Coupled CH₃ tops in 2,3-dimethyl-1,3-butadiene

In 2,3-dimethyl-1,3-butadiene (SMILES C=C(C)C(=C)C), with the dihedral C(also bonded to H and H)–C–C–C(also bonded to H and H) near 180°, top 1 is a CH₃ on C and top 2 a CH₃ on C. Let φᵢ be top i's angle from the potential's minimum, right-handed about the bond that points out to it. With pᵢ = −i∂/∂φᵢ, yᵢ = 1 − cos 3φᵢ and sᵢ = sin 3φᵢ, the model on the torus is, in cm⁻¹,

H = 5.43p₁² + 5.43p₂² − 0.28p₁p₂ + 552y₁ + 528y₂ + 17y₁y₂ − 100s₁s₂.

The potential was fitted to MP2/def2-TZVP energies of relaxed structures (rms error 50 cm⁻¹), and the kinetic terms come from the moments of inertia; the rounded numbers define H. Each pᵢ is conserved modulo 3. Let E(σ₁,σ₂) be the lowest level with pᵢ ≡ σᵢ, and bound E(0,0), E(1,0), E(0,1), E(1,1) and E(1,−1) well enough to order them. All claims are about this model, not about experiment.

Bounds, including derived ones and the separated tops' levels, are rounded outwards (lower ones down, upper ones up), unless marked ≈. The percentage comes from the printed numbers.

First separate the tops, using −0.28p₁p₂ ≥ −0.14(p₁² + p₂²), 17y₁y₂ ≥ 0 and −100s₁s₂ ≥ −50(s₁² + s₂²). Then H ≥ h₁ + h₂, with h₁ = 5.29p₁² + 552y₁ − 50s₁² and h₂ = 5.29p₂² + 528y₂ − 50s₂². Plane waves with a bounded tail give their two lowest levels from below: h₁ has 102.457 and 304.242 for σ = 0, and 102.457 and 304.242 for σ = ±1; h₂ has 99.756 and 296.282 for σ = 0, and 99.756 and 296.281 for σ = ±1. The sum of the two tops' lowest levels bounds a sector's lowest level. The smaller sum with one top excited, β, bounds its next level.

sector | separable bound | β
(0,0) | 202.213 | 398.739
(1,0) | 202.213 | 398.739
(0,1) | 202.213 | 398.738
(1,1) | 202.213 | 398.738
(1,−1) | 202.213 | 398.738

Against the upper bound E(0,0) ≤ 223.098661 found below, this is 20.9 too low (9.4% of E(0,0), in 400 ms), whereas the product state closest to the last Ritz vector below gives E(0,0) ≤ 223.64, 0.54 higher. Switching on one coupling at a time (uncertified), −0.28p₁p₂ moves the level by −0.018 and leaves a slack of 2.8; 17y₁y₂ moves the level by 0.19 and leaves a slack of 0.19; −100s₁s₂ moves the level by −0.75 and leaves a slack of 18.

In waves with pᵢ = σᵢ + 3kᵢ, the diagonal is the kinetic energy plus 1097, and the elements for a step in (p₁, p₂) are −284.5 for ±(3, 0), −272.5 for ±(0, 3), 29.25 for ±(3, 3) and −20.75 for ±(3, −3). Keep |kᵢ| ≤ M. The Ritz vector's mean and variance, evaluated exactly, go into Temple's inequality with β. In the table it first beats the separable bound at M = 3, where it is 224.693 − 1728.1/(398.739 − 224.693) ≈ 214.76 for E(0,0). Differences between sectors are taken before the levels' bounds are rounded.

M | E(0,0) | E(1,0) − E(0,0) | E(0,1) − E(0,0) | E(1,1) − E(1,−1) | time
1 | [−1679, 365] | [−2334, 2047] | [−2331, 2047] | [−2708, 2745] | 10 ms
2 | [152, 243] | [−94, 93] | [−94, 93] | [−101, 101] | 20 ms
3 | [214.7, 224.7] | [−12, 11] | [−11, 11] | [−13, 13] | 30 ms
4 | [222.59, 223.17] | [−0.8, 0.6] | [−0.7, 0.6] | [−0.9, 0.9] | 50 ms
5 | [223.083, 223.101] | [−0.024, 0.018] | [−0.023, 0.018] | [−0.032, 0.032] | 90 ms
6 | [223.09841, 223.09868] | [−0.00043, 0.00029] | [−0.00037, 0.00030] | [−0.0006, 0.0006] | 100 ms
7 | [223.098657, 223.098661] | [0.82×10⁻⁵, 1.56×10⁻⁵] | [1.50×10⁻⁵, 2.16×10⁻⁵] | [−7×10⁻⁶, 7×10⁻⁶] | 200 ms
8 | [223.098660, 223.098661] | [1.2936×10⁻⁵, 1.2984×10⁻⁵] | [1.9003×10⁻⁵, 1.9043×10⁻⁵] | [−4.3×10⁻⁸, 4.3×10⁻⁸] | 300 ms
9 | [223.098660, 223.098661] | [1.2967×10⁻⁵, 1.2969×10⁻⁵] | [1.9027×10⁻⁵, 1.9029×10⁻⁵] | [−1.9×10⁻¹⁰, 1.9×10⁻¹⁰] | 300 ms
10 | [223.098660, 223.098661] | [1.2968×10⁻⁵, 1.2969×10⁻⁵] | [1.9028×10⁻⁵, 1.9029×10⁻⁵] | [−2.4×10⁻¹², −1.2×10⁻¹²] | 400 ms
11 | [223.098660, 223.098661] | [1.2968×10⁻⁵, 1.2969×10⁻⁵] | [1.9028×10⁻⁵, 1.9029×10⁻⁵] | [−1.8041×10⁻¹², −1.8017×10⁻¹²] | 500 ms
12 | [223.098660, 223.098661] | [1.2968×10⁻⁵, 1.2969×10⁻⁵] | [1.9028×10⁻⁵, 1.9029×10⁻⁵] | [−1.8030×10⁻¹², −1.8029×10⁻¹²] | 600 ms

The sign of E(1,0) − E(0,0) is fixed at M = 7, the sign of E(0,1) − E(0,0) is fixed at M = 7 and the sign of E(1,1) − E(1,−1) is fixed at M = 10. The last row's bounds also put E(0,1) − E(1,0) in [6.0599×10⁻⁶, 6.0600×10⁻⁶] and E(1,1) − E(0,1) in [1.2968×10⁻⁵, 1.2969×10⁻⁵], so the order in 2,3-dimethyl-1,3-butadiene is E(0,0) < E(1,0) < E(0,1) < E(1,1) < E(1,−1). The splitting E(1,0) − E(0,0) is 388.77 to 388.81 kHz. For independent tops the splittings would add; here the mean of E(1,±1) departs from that by an amount in [6.41×10⁻¹³, 6.42×10⁻¹³]. Alone, and uncertified, −0.28p₁p₂ would make E(1,1) − E(1,−1) equal to −1.7×10⁻¹², and −100s₁s₂ to 8.6×10⁻¹⁴.

Gaps and ratios use the printed bounds unless stated. Intermediate decimals and uncertified values are each rounded from full precision. The conclusions use the row M = 12.